Dicke model of 10 + 10 qubits

Qubits with Pauli matrices X, Y, Z form groups of N = 10 and 10, and Σₛ sums over group s. They couple to an untruncated mode through q = a + a† and yₛ = ΣₛXᵢ/√Nₛ. In units of a's quantum,
H = a†a + 0.5Σ₁Zᵢ + 2Σ₂Zᵢ + 0.4qy₁ + 0.4qy₂.
Enclose the ground energy E over all spin sectors, and ⟨q²⟩.

Bounds and percentage ranges are rounded outwards (lower ends down, upper ends up), and product states' energies are rounded up. Gaps and percentage errors come from the printed numbers.

With |A|² = A†A, a†a = |a − a†|²/4 + q²/4 − 1/2, so the commuting coordinates x = (q, y₁, y₂) have the potential xᵀKx/4, with K = [1, 0.8, 0.8; 0.8, 0, 0; 0.8, 0, 0]. The qubits' splittings are Δ = 1, 4. If each group were an oscillator (Holstein–Primakoff), the squared frequencies would be the eigenvalues of diag(1, 1, 4)(K + diag(0, 1, 4)), so z³ − 18z² + 29.8z − 3.2 = 0 and z ≈ 0.115, 1.72, 16.2. The unrounded roots estimate E as (Σ√z − 6)/2 − 25 ≈ −25.16475. A product state with ⟨X⟩ = 0, 0, and each mode in its best Gaussian state, gives E ≤ −25.0000. Ritz's method on 3751 permutation-symmetric states about it gives E ≤ −25.1561, a gain of C ≈ 0.156.

From below, subtract |A|²/4 for one operator A on each mode and each qubit, as if the ground state were a Gaussian in x.
For a: A = (a − a†) + 0.821q + 0.479y₁ + 0.168y₂. Its commutator leaves (0.821 − 1)/2 = −0.0895.
For a qubit of group 1: A = −icY + 1.025(X − y₁/√10) + (0.461q + 0.905y₁ − 0.016y₂)/√10. Its own X has the weight 1.025 + (0.905 − 1.025)/10 = 1.013, so c = 1/1.013 ≈ 0.98717 makes the commutator supply 0.5Z. In the sum over the group, Σ(X − y/√N)² = N − y² and its cross terms cancel, so the group costs 10(c² + 1.025²)/4 ≤ 5.0629.
For a qubit of group 2: A = −icY + 2.004(X − y₂/√10) + (0.335q − 0.033y₁ + 1.996y₂)/√10. Its own X has the weight 2.004 + (1.996 − 2.004)/10 = 2.0032, so c = 4/2.0032 ≈ 1.99681, and the cost is 10(c² + 2.004²)/4 ≤ 20.0082.
Let W's rows be the linear forms in x that end each A. What is left of K is
K + diag(0, 1.025², 2.004²) − WᵀW = [0.001213, 0.000591, 0.000788; 0.000591, 0.00107, −0.000124; 0.000788, −0.000124, 0.00352].
That is positive semidefinite, with the nonzero pivots 0.0012, 7.8e-4, 0.0027, so E ≥ −0.0895 − 5.0629 − 20.0082 = −25.1606.

With more digits, and with parts of W left out:
restriction | lower bound | gap/C | time
no x in the mode's A (adiabatic) | −25.501 | 2.2 | 20 ms
W diagonal | −26.284 | 7.2 | 20 ms
no q in the qubits' A | −25.398 | 1.6 | 20 ms
no y in the mode's A | −25.266 | 0.70 | 20 ms
no restriction | −25.1590 | 0.019 | 10 ms
The oscillator estimate is too low by 3.6% to 5.6% of C.

Re-optimized squares give H + 0.05q² ≥ −25.0802 and H − 0.01q² ≥ −25.178. Subtracting E ≤ −25.1561 and dividing shows 1.518 ≤ ⟨q²⟩ ≤ 2.19 in the ground state, where a's vacuum has 1.

With one thing changed, and C taken afresh in each row:
change | product state's ⟨X⟩ | its energy | oscillator estimate | E | gap/C
mode–qubit couplings × 0.25 | 0, 0 | −25.0000000 | −25.0071079 | [−25.0071043, −25.0071022] | 3.0e-4
× 0.5 | 0, 0 | −25.000000 | −25.029882 | [−25.029802, −25.029768] | 0.0011
× 0.75 | 0, 0 | −25.00000 | −25.07435 | [−25.07372, −25.07342] | 0.0041
× 1.5 | 0.884, 0.427 | −26.609 | unstable | [−26.858, −26.704] | 1.6
× 2 | 0.975, 0.739 | −33.387 | unstable | [−33.582, −33.438] | 2.8
each N × 4 | 0, 0 | −100.0000 | −100.1648 | [−100.1632, −100.1621] | 0.0068
each N × 20 | 0, 0 | −500.00000 | −500.16475 | [−500.16443, −500.16418] | 0.0015